A characteristic polynomial for two bosons and an impurity on a single bond

The bond ⟨ij⟩ is 1–2. Two bosons hop with amplitude −t and an impurity with −t′. Two bosons on one site have energy U, and each boson on the impurity's site adds V. Enclose the lowest eigenvalue E₀ for
  (a) t = 1; t′ = 1; U = 4; V = 3
  (b) t = 2; t′ = 3; U = 6; V = 2
  (c) t = 1; t′ = 1; U = 8; V = 2
  (d) t = 3; t′ = 2; U = 4; V = −4

Bounds are rounded outwards (lower ones down, upper ones up). Percentages come from the rounded numbers as printed.

(a) Let ψ depend on the particles' sites, in the order named. No off-diagonal element is positive, so by Perron–Frobenius some ground state is nonnegative and has every symmetry. Up to the site permutation (1 2), and exchanging the bosons, the amplitudes (with their weights) are ψ₁ on [1,1,1] (2), ψ₂ on [1,1,2] (2), ψ₃ on [1,2,1] (4). The weight w counts the configurations that share an amplitude. H is symmetric for the squared norm Σ wψ², and ⟨H⟩ = Σ wψ(Hψ)/Σ wψ². On the amplitudes, H acts as
  (Hψ)₁ = 10ψ₁ − ψ₂ − 2ψ₃
  (Hψ)₂ = −ψ₁ + 4ψ₂ − 2ψ₃
  (Hψ)₃ = −ψ₁ − ψ₂ + 2ψ₃
The sums of the principal minors, size by size, are 10 + 4 + 2 = 16; 39 + 18 + 6 = 63; 46. So q(x) = det(x − H) = x³ − 16x² + 63x − 46.

Expand about a whole number just below the spectrum: q(u) = u³ − 16u² + 63u − 46. The roots u are real because H is Hermitian, and positive because the signs alternate. With cₖ the coefficient of uᵏ, Σ 1/u = −c₁/c₀ and Σ 1/u² = (c₁² − 2c₀c₂)/c₀², and each sum exceeds the term of the lowest root. Σ 1/u = 63/46 gives E₀ ≥ 0.7301 (Newton's step), and Σ 1/u² = (63² − 2·46·16)/46² gives E₀ ≥ 0 + 46/√2497 ≥ 0.9205. The quotient of the sums is a weighted mean of the roots, so E₀ ≤ 0 + 63·46/2497 ≤ 1.1606. The trial state ψ = (2, 5, 7) has Hψ = (1, 4, 7) and ⟨H⟩ = (4 + 40 + 196)/(8 + 50 + 196) = 120/127 ≤ 0.9449.

Hence 0.9205 ≤ E₀ ≤ 0.9449, a gap of 1.2% of the trial energy's depth below the best unsymmetrized configuration (at 3). Numerically (uncertified) E₀ ≈ 0.9424, so the lower bound has 90% of the slack.

(b) Now
  (Hψ)₁ = 10ψ₁ − 3ψ₂ − 4ψ₃
  (Hψ)₂ = −3ψ₁ + 6ψ₂ − 4ψ₃
  (Hψ)₃ = −2ψ₁ − 2ψ₂ − ψ₃
The minors add to 10 + 6 − 1 = 15; 51 − 18 − 14 = 19; −227. So q(x) = x³ − 15x² + 19x + 227.

Now q(−4 + u) = u³ − 27u² + 187u − 153. Σ 1/u = 11/9 gives E₀ ≥ −3.1819, and Σ 1/u² = (187² − 2·153·27)/153² gives E₀ ≥ −4 + 153/√26707 ≥ −3.0638. Their quotient gives E₀ ≤ −4 + 187·153/26707 ≤ −2.9287. The trial state ψ = (3, 4, 7) has Hψ = (−10, −13, −21) and ⟨H⟩ = (−60 − 104 − 588)/(18 + 32 + 196) = −376/123 ≤ −3.0569.

Hence −3.0638 ≤ E₀ ≤ −3.0569, a gap of 0.14% of the trial energy's depth below the best unsymmetrized configuration (at 2). Numerically E₀ ≈ −3.05822, so the lower bound has 81% of the slack.

(c) Now
  (Hψ)₁ = 12ψ₁ − ψ₂ − 2ψ₃
  (Hψ)₂ = −ψ₁ + 8ψ₂ − 2ψ₃
  (Hψ)₃ = −ψ₁ − ψ₂ + ψ₃
The minors add to 12 + 8 + 1 = 21; 95 + 10 + 6 = 111; 51. So q(x) = x³ − 21x² + 111x − 51.

Now q(u) = u³ − 21u² + 111u − 51. Σ 1/u = 37/17 gives E₀ ≥ 0.4594, and Σ 1/u² = (111² − 2·51·21)/51² gives E₀ ≥ 0 + 51/√10179 ≥ 0.5054. Their quotient gives E₀ ≤ 0 + 111·51/10179 ≤ 0.5562. The trial state ψ = (2, 3, 10) has Hψ = (1, 2, 5) and ⟨H⟩ = (4 + 12 + 200)/(8 + 18 + 400) = 36/71 ≤ 0.5071.

Hence 0.5054 ≤ E₀ ≤ 0.5071, a gap of 0.11% of the trial energy's depth below the best unsymmetrized configuration (at 2). Numerically E₀ ≈ 0.50690, so the lower bound has 88% of the slack.

(d) Now
  (Hψ)₁ = −4ψ₁ − 2ψ₂ − 6ψ₃
  (Hψ)₂ = −2ψ₁ + 4ψ₂ − 6ψ₃
  (Hψ)₃ = −3ψ₁ − 3ψ₂ − 6ψ₃
The minors add to −4 + 4 − 6 = −6; −20 + 6 − 42 = −56; 48. So q(x) = x³ + 6x² − 56x − 48.

Now q(−11 + u) = u³ − 27u² + 175u − 37. Σ 1/u = 175/37 gives E₀ ≥ −10.7886, and Σ 1/u² = (175² − 2·37·27)/37² gives E₀ ≥ −11 + 37/√28627 ≥ −10.7814. Their quotient gives E₀ ≤ −11 + 175·37/28627 ≤ −10.7738. The trial state ψ = (7, 4, 7) has Hψ = (−78, −40, −75) and ⟨H⟩ = (−1092 − 320 − 2100)/(98 + 32 + 196) = −1756/163 ≤ −10.7730.

Hence −10.7814 ≤ E₀ ≤ −10.7738, a gap of 0.11% of the upper bound's depth below the best unsymmetrized configuration (at −4). Numerically E₀ ≈ −10.78125, so the upper bound has 98% of the slack.